Onsager's bound for 60 ions in an anisotropic harmonic trap

60 classical point ions move in three dimensions: 30 of kind A (charge q = 1) and 30 of kind B (charge q = 2). A pair at distance r has the energy qq′/r, and the trap gives each particle q(x² + 2y² + 2z²)/2. Enclose the lowest energy E₀.

Bounds are rounded outwards (lower ones down, upper ones up), and the balanced spring constants down. Gaps come from the printed bounds.

Onsager's idea is to smear each charge over a ball of radius a. By Newton's theorem that can only lower the repulsions, and it adds the self-energy 3q²/(5a). The result is a charged fluid, whose energy is convex in its density, so it can't lie below the fluid's equilibrium.

The fluid. A uniform ellipsoid with charge Q = 90 cancels the trap if its semi-axes have the product 3Q/5 = 54 and its depolarizing factors are 1/5, 2/5 and 2/5. The semi-axes X, Y, Z = 5.48518, 3.13764, 3.13764 balance spring constants of 0.99999, 1.99998, 1.99998, just below the true ones, which keeps the bound valid. Its energy is 0.9Q² R_F(X², Y², Z²) = 7290 × 0.2572808 ≈ 1875.577, with Carlson's elliptic integral.

Smearing also raises a particle's trap energy by (1/2)qa². The two costs are least at a³ = (3/5)q, when the ball has the fluid's density, and then total 0.9q²/a. The table uses the unrounded a.
kind | a | cost each | cost in all
A | 0.8434 | 1.06707 | 32.012
B | 1.0627 | 3.38773 | 101.632
Subtracting 133.644 gives E₀ ≥ 1741.93.

The best of 300 numerical descents gives 1741.93 ≤ E₀ ≤ 1743.80. Smearing adds 17.82 to each of its second moments Σqx², which the table compares with the fluid's.
axis | fluid's edge | farthest particle | fluid's moment | crystal's | smeared crystal's
x | 5.49 | 4.81 | 541.6 | 523.1 | 540.9
y | 3.14 | 2.47 | 177.2 | 159.9 | 177.7
z | 3.14 | 2.39 | 177.2 | 159.8 | 177.6

Overlapping balls account for 13.1% of the gap (uncertified, from unrounded values): 38 AA pairs within 1.69, the closest at 1.35 (1.4%); 120 AB pairs within 1.91, the closest at 1.49 (6.2%) and 68 BB pairs within 2.13, the closest at 1.72 (5.5%). The rest is the smeared crystal's energy above the fluid's. Relative to the correlation energy, 131.8, by which the crystal undercuts the 1875.577 of the fluid, the gap is 1.4%. Other shapes, each at its best size, do no better:
smearing | lower bound | gap
hollow spheres | 1735.25 | 6.5%
Gaussian clouds | 1737.40 | 4.9%
balls of one radius, 1 | 1740.57 | 2.5%

By the virial theorem the trap holds a third of E₀, so in any ground state its energy is between 580.64 and 581.27.